Temple and Schur bounds for Cu₃Gd as a cubane

Sites 1, 3, 4 are Cu²⁺ (s = 1/2); site 2 is Gd³⁺ (s = 7/2). H = Σ J Sᵢ·Sⱼ over 6 bonds (model values, cm⁻¹):
J = 20 on 1–3, 3–4
J = 15 on 1–4
J = −6 on 2–4
J = −5 on 1–2
J = −4 on 2–3
Bound E(S), the lowest energy of total spin S, and find the ground state's spin.

Bounds are rounded outwards (lower ones down, upper ones up), and the squared elements w and the terms of Schur's sum are rounded up. Errors and differences come from the printed numbers.

With S(…) summing spins, H is H₀ = 15 S₁·S₄ + 20 S(1,4)·S₃ − 5 S(1,3,4)·S₂ plus V = S₂·S₃ − S₂·S₄. If S(1,4) and S(1,3,4) have spins a and b, H₀ has Kambe's levels ε = −2.5 a(a+1) + 12.5 b(b+1) − 2.5 S(S+1) + 20.625. Piece by piece,
  S₂·S₃ ≥ −(1/2)×(7/2 + 1) = −2.25
  −S₂·S₄ ≥ −(7/2)×(1/2) = −1.75
So V ≥ −2.25 − 1.75 = −4.

By Weyl, a sector's nth level is at least its nth ε − 4; ρ is this bound for n = 2. Its first Kambe state has ⟨H⟩ = η ≥ E, where each bond of V adds J × projection factors × the dot product of the groups it joins. V's squared elements w to other states follow from 6j symbols, and only nonzero ones are listed. Temple gives E ≥ η − Σw/(ρ − η) if η < ρ. The Schur complement gives E ≥ L if L < ρ and Σ w/(ε − 4 − L) ≤ η − L.

S = 4, 3 multiplets: (a, b) = (1, 1/2) at ε = −25, (0, 1/2) at −20, (1, 3/2) at 12.5.
  η = −25 + 1×(−1/3)×(7/4) − 1×(2/3)×(7/4) = −26.75, and ρ = −24.
  To (0, 1/2) at −20: w < 1.021
  To (1, 3/2) at 12.5: w = (2×1 + 1)²×35/36 = 8.75
  Temple: E ≥ −26.75 − 9.771/2.75 ≥ −30.304, worse than Weyl's −29.
  Schur: L = −27.304 works, as 1.021/3.304 + 8.75/35.804 ≤ 0.3091 + 0.2444 = 0.5535 ≤ 0.554.

S = 5, 1 multiplet: (a, b) = (1, 3/2) at ε = −12.5.
  η = −12.5 + 1×(1/3)×(21/4) − 1×(1/3)×(21/4) = −12.5, which is E.

Diagonalization certifies −27.0604 ≤ E(4) ≤ −27.0603. Errors from that upper end, relative to η − E ≈ −26.75 + 27.0603 = 0.3103, with Schur and Ritz keeping the lowest Kambe states exactly:
  Weyl: ≥ −29 (625%)
  Temple: ≥ −30.304 (1045%)
  1 state: ≥ −27.304 (79%), ≤ −26.75 (100%)
  2 states: ≥ −27.083 (7.3%), ≤ −26.868 (62%)
Second-order perturbation theory, −26.75 − 1.021/5 − 8.75/37.5 ≈ −27.188, is too low by 41% of η − E.

For other spins Weyl gives E(3) ≥ −9 from (1, 1/2), E(2) ≥ 43.5 from (1, 3/2). So S = 4 is lowest, by between −12.5 + 27.0603 = 14.5603 and −12.5 + 27.0604 = 14.5604 cm⁻¹.